Is there a bond in the 10mπ state of LiH³⁺?

An electron in ℝ³ has H = −½Δ − 3/r_A − 1/r_B in atomic units, with A and B fixed R apart. In ξ = (r_A+r_B)/R and η = (r_B−r_A)/R, the level that becomes 10m in the united atom, 10mπ, has axial angular momentum m = 1, no node in ξ and 8 nodes in η. With its energy E(R), does W = E + 3/R have a well, or dip under its limit at infinite R?

Bounds are rounded outwards (lower ones down, upper ones up), with the well's depth rounded down and distances after "good to" up. The percentage comes from the printed numbers.

The levels 2pπ, 3dπ, … differ only in η nodes and never cross. At large R the first 8 go to A's n = 2 to 8 and B's n = 2, so 10mπ ends at −1/18 on B (in a tie B's state is lower, as it feels the larger neighbour), with n = 3 and parabolic numbers n₁ = 0, n₂ = 1. There W ≈ −1/18 − 27/(2R²) + 27/R³ (uncertified), which attracts at long range through the n = 3 state's dipole in the field of charge 3.

With E = −2p²/R², 2r_Ar_B(H−E) is the sum of X = −∂(ξ²−1)∂ + 1/(ξ²−1) + p²(ξ²−1) − 4Rξ on ξ > 1 and Y = −∂(1−η²)∂ + 1/(1−η²) + p²(1−η²) − 2Rη on |η| < 1. X's lowest eigenvalue α and Y's ninth β grow with p and cancel at the level, so 10mπ lies above a trial energy exactly when α + β > 0 there. On Laguerre and Legendre series, X and Y are diagonal plus a sum of squares. Dropping the squares beyond a cut gives exact floors under α and β, and zeroing the coefficients beyond it gives ceilings.
An uncertified scan of the curve suggests three distances, and their energies the trial value W = −0.0562, where p² = 1.5R + 0.0281R²:
R = 120, p² ≈ 584.64: α ≥ −402.9 and β ≥ 404.9, so α + β ≥ 2.
R = 140, p² ≈ 760.76: α ≤ −469.5 and β ≤ 469.4, so α + β ≤ −0.1.
R = 160, p² ≈ 959.36: α ≥ −536.2 and β ≥ 536.5, so α + β ≥ 0.3.
So W is under −0.0562 at 140 but above it at 120 and 160, and has a minimum between. Shorter cuts at N Laguerre and L Legendre terms show how many that takes:
N | L | W(120) ≥ | W(140) ≤ | W(160) ≥ | well? | time
2 | 18 | −0.15468 | −0.03759 | −0.46926 | undecided | 9 ms
2 | 20 | −0.12519 | −0.04303 | −0.26464 | undecided | 8 ms
2 | 23 | −0.05923 | −0.05030 | −0.12512 | undecided | 9 ms
2 | 26 | −0.05766 | −0.05524 | −0.08456 | undecided | 10 ms
2 | 29 | −0.05644 | −0.05624 | −0.05665 | undecided | 10 ms
3 | 32 | −0.05573 | −0.05625 | −0.05609 | yes | 10 ms

Closer triples narrow it. W(128) is at least 9.4×10⁻⁵ under W(126) and 2.6×10⁻⁵ under W(130). W(127.2) is at least 1.3×10⁻⁵ under W(127) and 2.7×10⁻⁶ under W(127.4). W(127.16) is at least 1.2×10⁻⁶ under W(127.14) and 2.7×10⁻⁷ under W(127.18). So a minimum lies within 0.02 of 127.16, where W ≤ −0.056406.

Here are more enclosures along 10mπ. The kinetic energy T, and W's slope, which the virial theorem gives as −(W+T)/R from unrounded values, are uncertified.
R | E | W + 1/18 | T | slope
76 | [−0.08979, −0.08978] | [0.00523, 0.00525] | 0.0593 | −0.00012
100 | [−0.08349, −0.08348] | [0.00206, 0.00208] | 0.0660 | −0.00013
128 | [−0.079833, −0.079832] | [−0.000840, −0.000838] | 0.0547 | 1.4×10⁻⁵
160 | [−0.074838, −0.074837] | [−0.000533, −0.000531] | 0.0550 | 6.8×10⁻⁶
200 | [−0.070895, −0.070894] | [−0.000340, −0.000338] | 0.0552 | 3.4×10⁻⁶
250 | [−0.067772, −0.067771] | [−0.000217, −0.000215] | 0.0553 | 1.7×10⁻⁶

To cover the gaps between these points, note that the product RE falls as R grows, with slope −T. So a floor under E at R keeps W ≥ −0.0571 inwards as far as (RE + 3)/(−0.0571):
E(250) ≥ −0.0678 gives RW ≥ −13.95, good to 244.4.
E(244.4) ≥ −0.0681 gives RW ≥ −13.64364, good to 239.
E(239) ≥ −0.0684 gives RW ≥ −13.3476, good to 233.8.
E(233.8) ≥ −0.0687 gives RW ≥ −13.06206, good to 228.8.
E(228.8) ≥ −0.069 gives RW ≥ −12.7872, good to 224.
E(224) ≥ −0.0693 gives RW ≥ −12.5232, good to 219.4.
E(219.4) ≥ −0.0696 gives RW ≥ −12.27024, good to 214.9.
E(214.9) ≥ −0.0699 gives RW ≥ −12.02151, good to 210.6.
E(210.6) ≥ −0.0702 gives RW ≥ −11.78412, good to 206.4.
E(206.4) ≥ −0.0705 gives RW ≥ −11.5512, good to 202.3.
In all, 56 steps reach 0, the shortest 1.5 long at R = 127. W ≥ −0.05655 takes 114 steps (1.4 s). W ≥ −0.05643 takes 189 steps (2.3 s).

So the least W for R ≤ 250 is in [−0.05643, −0.056406], a gap of 2.8% of the depth 0.000850 that comes next. 10mπ is bound by at least 0.000850 hartree (0.023 eV) against −1/18. Multiplying both charges by t, at R/t, multiplies E by t² and the repulsion by t³, so it stays bound for t < 1 + 0.000850×127.16/3, which is at least 1.036.